Ground-state bootstrap of a pair of double wells

On the whole of ℝ², with ħ = 1, H = 0.5p_x² + p_y² + V and
  V = −(x² + y²) + 0.25(x⁴ + y⁴) − 0.25xy − x².
Bound the ground energy E₀ on both sides.

Bounds, including derived ones, are rounded outwards (lower ones down, upper ones up). Widths and growth factors come from the printed numbers.

Expanded, V = 0.25x⁴ + 0.25y⁴ − 2x² − 0.25xy − y². The ground state is invariant under (x, y) → (−x, −y). The partial derivatives of V are
  V_x = x³ − 4x − 0.25y
  V_y = y³ − 0.25x − 2y
Stationarity, ⟨[H, O]⟩ = 0, gives
  O = xp_x: ⟨p_x²⟩ = ⟨x⁴⟩ − 4⟨x²⟩ − 0.25⟨xy⟩
  O = yp_y: ⟨p_y²⟩ = 0.5⟨y⁴⟩ − 0.125⟨xy⟩ − ⟨y²⟩
  O = 2xp_y − yp_x: −⟨x³y⟩ + 2⟨xy³⟩ − 0.5⟨x²⟩ + 0.25⟨y²⟩ = 0
So E₀ = ⟨ε⟩, with ε = 0.75x⁴ + 0.75y⁴ − 4x² − 0.5xy − 2y².

Every state has ⟨O†O⟩ ≥ 0, and the ground state also has ⟨O†[H, O]⟩ ≥ 0, as O cannot lower its energy. For O = ∂_x + W, with a polynomial W, these are ⟨P⟩ ≥ 0 and ⟨N⟩ ≥ 0, where
  P = xV_x + W² − W_x, N = ½V_xx − 2WV_x + 0.5W_x² + W_y², and likewise in the other variables, with their own ⟨p²⟩ from above as the first term of P.

From below:
  O = ∂_x + 0.2x − 0.2y: P₁ = x⁴ − 3.96x² − 0.33xy + 0.04y² − 0.2
  O = ∂_y − 0.2x + 0.4y: P₂ = 0.5y⁴ + 0.04x² − 0.285xy − 0.84y² − 0.4
  ε − 0.5P₁ − P₂ = 0.25x⁴ + 0.25y⁴ − 2.06x² − 0.05xy − 1.18y² + 0.5
This equals −5.4 + Σ vᵀGv, where the positive pivots of G's Gaussian elimination show that it is a sum of squares:
  v = (y², x², 1), G = [0.25, 0, −0.61; 0, 0.25, −1.04; −0.61, −1.04, 5.9], pivots ≈ 0.25, 0.25, 0.085
  v = (y, x), G = [0.04, −0.025; −0.025, 0.02], pivots ≈ 0.040, 0.0044
Hence E₀ ≥ −5.4.

From above:
  O = ∂_x + 0.6x: N₃ = −1.2x⁴ + 6.3x² + 0.3xy − 1.82
  O = ∂_y + 1.1y: N₄ = −2.2y⁴ + 0.55xy + 5.9y² + 0.21
  −ε − 0.63N₃ − 0.36N₄ = 0.006x⁴ + 0.042y⁴ + 0.031x² + 0.113xy − 0.124y² + 1.071
This equals 0.76 + Σ vᵀGv:
  v = (y², x², 1), G = [0.042, 0, −0.092; 0, 0.006, −0.0145; −0.092, −0.0145, 0.311], pivots ≈ 0.042, 0.0060, 0.074
  v = (y, x), G = [0.06, 0.0565; 0.0565, 0.06], pivots ≈ 0.060, 0.0068
Hence E₀ ≤ −0.76.

Give weight 1 to x and y and weight 2 to each momentum. Both conditions, for all O up to a total weight, and stationarity, for products of two such O, form a semidefinite program in the moments. Its least and greatest ⟨H⟩ bound E₀, and its duals are checked exactly. The width between the bounds is relative to the zero-point energy, E₀ − min V ≈ 2.70.

constraints | free moments | lower | upper | width | seconds
⟨V⟩ with position moments only | 8 | −5.7449 | none | — | 0.01
weight 2, without ⟨O†[H, O]⟩ ≥ 0 | 7 | −5.25 | none | — | 0.01
weight 2 (8 operators) | 7 | −5.25 | −1.03 | 1.6 | 0.02
weight 3 (16 operators) | 15 | −3.23 | −1.14 | 0.77 | 0.04
weight 4 (30 operators) | 24 | −3.059 | −2.40 | 0.24 | 0.1
weight 5 (50 operators) | 39 | −3.0486 | −3.021 | 0.010 | 0.4
weight 6 (80 operators) | 55 | −3.04747 | −3.0447 | 0.0010 | 2
weight 7 (120 operators) | 79 | −3.047284 | −3.0449 | 8.8×10⁻⁴ | 7
weight 8 (175 operators) | 104 | −3.04726722 | −3.04713 | 5.1×10⁻⁵ | 32

Trial states give E₀ ≤ −3.0425 (Hartree product) and E₀ ≤ −3.04726638 (44 oscillator states a variable). The bootstrap's upper bound passes the first at weight 6.

With constraints left out at weight 6, each bound's distance from the opposite end of the best interval, [−3.04726722, −3.04726638], grows by the factor in brackets:

restriction | lower | upper
no O above weight 2 mixes variables | −3.0507 (×17) | −3.003 (×17)
⟨O†[H, O]⟩ ≥ 0 only to weight 5, stationarity kept | −3.0486 (×6.5) | −3.021 (×10)
⟨O†O⟩ only to weight 5 | −3.04773 (×2.3) | −3.0442 (×1.2)
no O of weight 6 acts on x | −3.0486 (×6.5) | −3.028 (×7.5)
no O of weight 6 acts on y | −3.04763 (×1.8) | −3.0428 (×1.7)

The same constraints bound other means. The further columns are uncertified.

mean of | certified at weight 6 | a loose optimum at weight 2, without ⟨O†[H, O]⟩ ≥ 0 | Hartree product state
x² | [3.725, 3.740] | 4.165 | 3.74
y² | [1.5556, 1.5593] | 2.41 | 1.56
xy | [1.769, 1.781] | 2.26 | 1.77
x⁴ | [16.623, 16.705] | 17.35 | 16.71
p_x² | [1.280, 1.303] | 0.12 | 1.30

The loose optimum has ⟨x⁴⟩/⟨x²⟩² = 1.00, as if |x| took a single value, while the true ratio is in [1.188, 1.204]. The variance of y is at least 1.555, so the dipole sum rule makes its polarizability at least 2 × 1.555² ≥ 4.836. The harmonic approximation min V + ½Σω, with min V ≈ −5.745 and ω ≈ 2.91, 3.18, gives −2.7, which is provably too high.